Classical Heisenberg spins on the Cairo pentagonal lattice, with J₁, J₂, J₄ and J₅

The infinite Cairo pentagonal lattice has sites (0,0), (4,4) of type A and (1,−3), (−3,−1), (3,1), (−1,3) of type B, repeated with periods (8,0) and (0,8), with metric R² = x² + y². Each site has a classical unit vector S in three dimensions, and H = Σ J Sᵢ·Sⱼ, counting each pair once, with couplings labelled by symmetry class.

class | R² | example | pairs per site
1 | 8 | (5,−1) to (3,1), B–B | 1/3
2 | 10 | (0,0) to (3,1), A–B | 4/3
4 | 26 | (0,0) to (1,5), A–B | 4/3
5 | 32 | (0,0) to (4,4), A–A | 2/3

Bound the ground-state energy per site, E₀, for (J₁, J₂, J₄, J₅) = (−5, −1, 5, 5), (6, −6, 1, −1), (5, 1, 1, −1) and (4, 3, −1, −2).

Decimal bounds are rounded outwards (lower ones down, upper ones up). Gaps come from the printed bounds.

The Luttinger–Tisza method relaxes |S| = 1 on every site to ⟨|S|²⟩ = 1 on average. The energy is then a quadratic form in Fourier modes, so E₀ ≥ min λ(k), where λ is the lowest eigenvalue of Λ = ½ Σ J e^(ik·r), summed over the separations r from one sublattice to another. Here k·r = ux + vy, and the sublattices are those of (0,0), (4,4), (3,1), (1,−3), (−1,3) and (−3,−1). The nonzero upper entries are
Λ₁₂ = 2J₅ cos 4u cos 4v
Λ₁₃ = (1/2)J₂ e^(i(3u+v)) + (1/2)J₄ e^(i(−5u+v))
Λ₁₄ = (1/2)J₂ e^(i(u−3v)) + (1/2)J₄ e^(i(u+5v))
Λ₁₅ = (1/2)J₂ e^(i(−u+3v)) + (1/2)J₄ e^(i(−u−5v))
Λ₁₆ = (1/2)J₂ e^(i(−3u−v)) + (1/2)J₄ e^(i(5u−v))
Λ₂₃ = (1/2)J₂ e^(i(−u−3v)) + (1/2)J₄ e^(i(−u+5v))
Λ₂₄ = (1/2)J₂ e^(i(−3u+v)) + (1/2)J₄ e^(i(5u+v))
Λ₂₅ = (1/2)J₂ e^(i(3u−v)) + (1/2)J₄ e^(i(−5u−v))
Λ₂₆ = (1/2)J₂ e^(i(u+3v)) + (1/2)J₄ e^(i(u−5v))
Λ₃₆ = (1/2)J₁ e^(i(2u−2v))
Λ₄₅ = (1/2)J₁ e^(i(−2u−2v))

Symmetric points of the zone, with some exact eigenvalues, are:
k₁ = (0°, 0°): −2J₅, −J₁/2 (×2), J₁/2, and two more
k₂ = (22.5°, 0°)
k₃ = (22.5°, 22.5°): J₁/2 (×2), and four more

For (−5, −1, 5, 5), in terms of each class's mean C = ⟨Sᵢ·Sⱼ⟩, the energy per site is E = −(5/3)C₁ − (4/3)C₂ + (20/3)C₄ + (10/3)C₅ ≥ −13. A squared sum of the spins a, b, c, … of a cluster is never negative, and averaging it over the cluster's symmetry images constrains these means. Brackets give the classes of its pairs. Elaborate squares can do better than simple ones, but are listed only where they match the best bound from λ.
On the 4-site cluster a (5,−1), b (0,0), c (3,1), d (4,4) [ac in class 1; bc, cd in 2; ab, ad in 4; bd in 5], ⟨|a + b − c + d|²⟩ = 4 − 2C₁ − 4C₂ + 4C₄ + 2C₅, so L₁ = 2 − C₁ − 2C₂ + 2C₄ + C₅ ≥ 0.
On the triangle a (5,−1), b (0,0), c (4,4) [ab, ac in 4; bc in 5], L₂ = ⟨|a + b + c|²⟩ = 3 + 4C₄ + 2C₅ ≥ 0. So E + 19/3 = (2/3)L₁ + (4/3)L₂ + (1 − C₁) ≥ 0.
In floating point, λ = −10, −5.2422, −4.8788 at the symmetric points. The least found is −10, at k₁. That is weaker than the bound so far. The eigenvector at (0°, 0°) would need |S|² = (3, 3, 0, 0, 0, 0) on the sublattices.
Lyons and Kaplan fix ⟨|S|²⟩ on each type of site, so a shift of Λ’s diagonal that sums to zero costs unit spins nothing. Adding 197/50 on A and −197/100 on B lifts the least λ to −6.0693, at k₁. A grid of N steps along each reciprocal period misses at most B(2π/N)²/8, where B sums bounds on Λ's second derivatives in those phases. With B = 75/8, the grid N = 8192 (refined only where needed, in interval arithmetic) has the least λ = −6.06926, and so proves E₀ ≥ −6.0693, in 0.2 s.
Coplanar spins at azimuth k·r + φ on the site at r (one φ for each sublattice), with k = (0°, 0°), φ = (0°, −132.8°, 113.6°, 113.6°, 113.6°, 113.6°), all at polar angle 90° (as whenever none is given), have C = (1, −0.40035, −0.40035, −0.67944) and E ≤ −6.0666. So −6.0693 ≤ E₀ ≤ −6.0666. Relative to the size of the upper bound, the gaps were 114% (bonds), 4.4% (squares) and 0.045% (Lyons–Kaplan).

For (6, −6, 1, −1), E = 2C₁ − 8C₂ + (4/3)C₄ − (2/3)C₅ ≥ −12.
On the sites of L₁, L₃ = ⟨|a − b + 2c − d|²⟩ = 7 + 4C₁ − 8C₂ − 4C₄ + 2C₅ ≥ 0.
On (0,0), (3,1), (4,4) [ab, bc in 2; ac in 5], L₄ = ⟨|a − b + c|²⟩ = 3 − 4C₂ + 2C₅ ≥ 0.
On (4,−4), (0,0), (3,1) [bc in 2; ac in 4; ab in 5], L₅ = ⟨|a − b + c|²⟩ = 3 − 2C₂ + 2C₄ − 2C₅ ≥ 0. So E + 9 = (1/3)L₃ + (2/3)L₄ + (4/3)L₅ + (2/3)(1 + C₁) ≥ 0.
Here λ = −7, −7.1442, −8.6589 at the symmetric points. The least found is −8.6589, at k₃. With B = 59/16, the grids N = 8, 64, 8192 each have the least λ = −8.6589, and so prove E₀ ≥ −8.95, −8.6634, −8.6590.
Adding 13/10 on A and −13/20 on B lifts the least λ to −8.5997, at k₃. With B = 59/16, the grid N = 8192 has the least λ = −8.59966, and so proves E₀ ≥ −8.5997.
Coplanar spins with k = (22.5°, 22.5°), φ = (0°, −90°, −45°, 0°, −90°, 135°) have C = (−1, 0.7071, −0.7071, 0) and E ≤ −8.5996. So −8.5997 ≤ E₀ ≤ −8.5996. The gaps were 40% (bonds), 4.7% (squares), 0.69% (Luttinger–Tisza) and 0.0012% (Lyons–Kaplan, all from the grid and rounding).

For (5, 1, 1, −1), E = (5/3)C₁ + (4/3)C₂ + (4/3)C₄ − (2/3)C₅ ≥ −5.
On (5,−1), (0,0), (3,1) [ac in 1; bc in 2; ab in 4], L₆ = ⟨|a + b + c|²⟩ = 3 + 2C₁ + 2C₂ + 2C₄ ≥ 0. So E + 3 = (2/3)L₆ + (1/3)(1 + C₁) + (2/3)(1 − C₅) ≥ 0.
Here λ = −3.3642, −5/2, −5/2 at the symmetric points. The least found is −3.3642, at k₁. That is weaker than the bound so far. The eigenvector at (0°, 0°) would need |S|² = (2.434, 2.434, 0.283, 0.283, 0.283, 0.283) on the sublattices.
Adding 14/19 on A and −7/19 on B lifts the least λ to −2.8684, at every k sampled. With B = 17/8, the grid N = 512 has the least λ = −2.8684, and so proves E₀ ≥ −2.8685, in 10 s.
Coplanar spins with k = (0°, 0°), φ = (0°, 0°, −113.6°, −113.6°, 113.6°, 113.6°) have C = (−0.67944, −0.40035, −0.40035, 1) and E ≤ −2.8666. So −2.8685 ≤ E₀ ≤ −2.8666. The gaps were 74% (bonds), 4.7% (squares) and 0.066% (Lyons–Kaplan).

For (4, 3, −1, −2), E = (4/3)C₁ + 4C₂ − (4/3)C₄ − (4/3)C₅ ≥ −8.
On the sites of L₁, L₇ = ⟨|a + b + 2c + d|²⟩ = 7 + 4C₁ + 8C₂ + 4C₄ + 2C₅ ≥ 0.
On the sites of L₄, L₈ = ⟨|a + b + c|²⟩ = 3 + 4C₂ + 2C₅ ≥ 0.
On the sites of L₅, L₉ = ⟨|b + c − a|²⟩ = 3 + 2C₂ − 2C₄ − 2C₅ ≥ 0. So E + 16/3 = (1/6)L₇ + (1/6)L₈ + L₉ + (2/3)(1 + C₁) ≥ 0.
Here λ = −5.1231, −4.1131, −5.1231 at the symmetric points. The least found is −5.1231, at k₁ and k₃. With B = 15/4, the grids N = 8, 64, 8192 each have the least λ = −5.1231, and so prove E₀ ≥ −5.42, −5.1277, −5.1232, in 20 s. The eigenvector at (2.5°, 2.5°) would need |S|² = (2.50, 2.50, 0.19, 0.31, 0.31, 0.19) on the sublattices.
Adding 5/9 on A and −5/18 on B lifts the least λ to −5.1046, at k₃. With B = 15/4, the grid N = 8192 has the least λ = −5.10457, and so proves E₀ ≥ −5.1046, in 0.1 s.
Coplanar spins with k = (22.5°, 22.5°), φ = (0°, 90°, 45°, −90°, 180°, −135°) have C = (−1, −0.7071, 0.7071, 0) and E ≤ −5.1045. So −5.1046 ≤ E₀ ≤ −5.1045. The gaps were 57% (bonds), 4.5% (squares), 0.37% (Luttinger–Tisza) and 0.0020% (Lyons–Kaplan, all from the grid and rounding).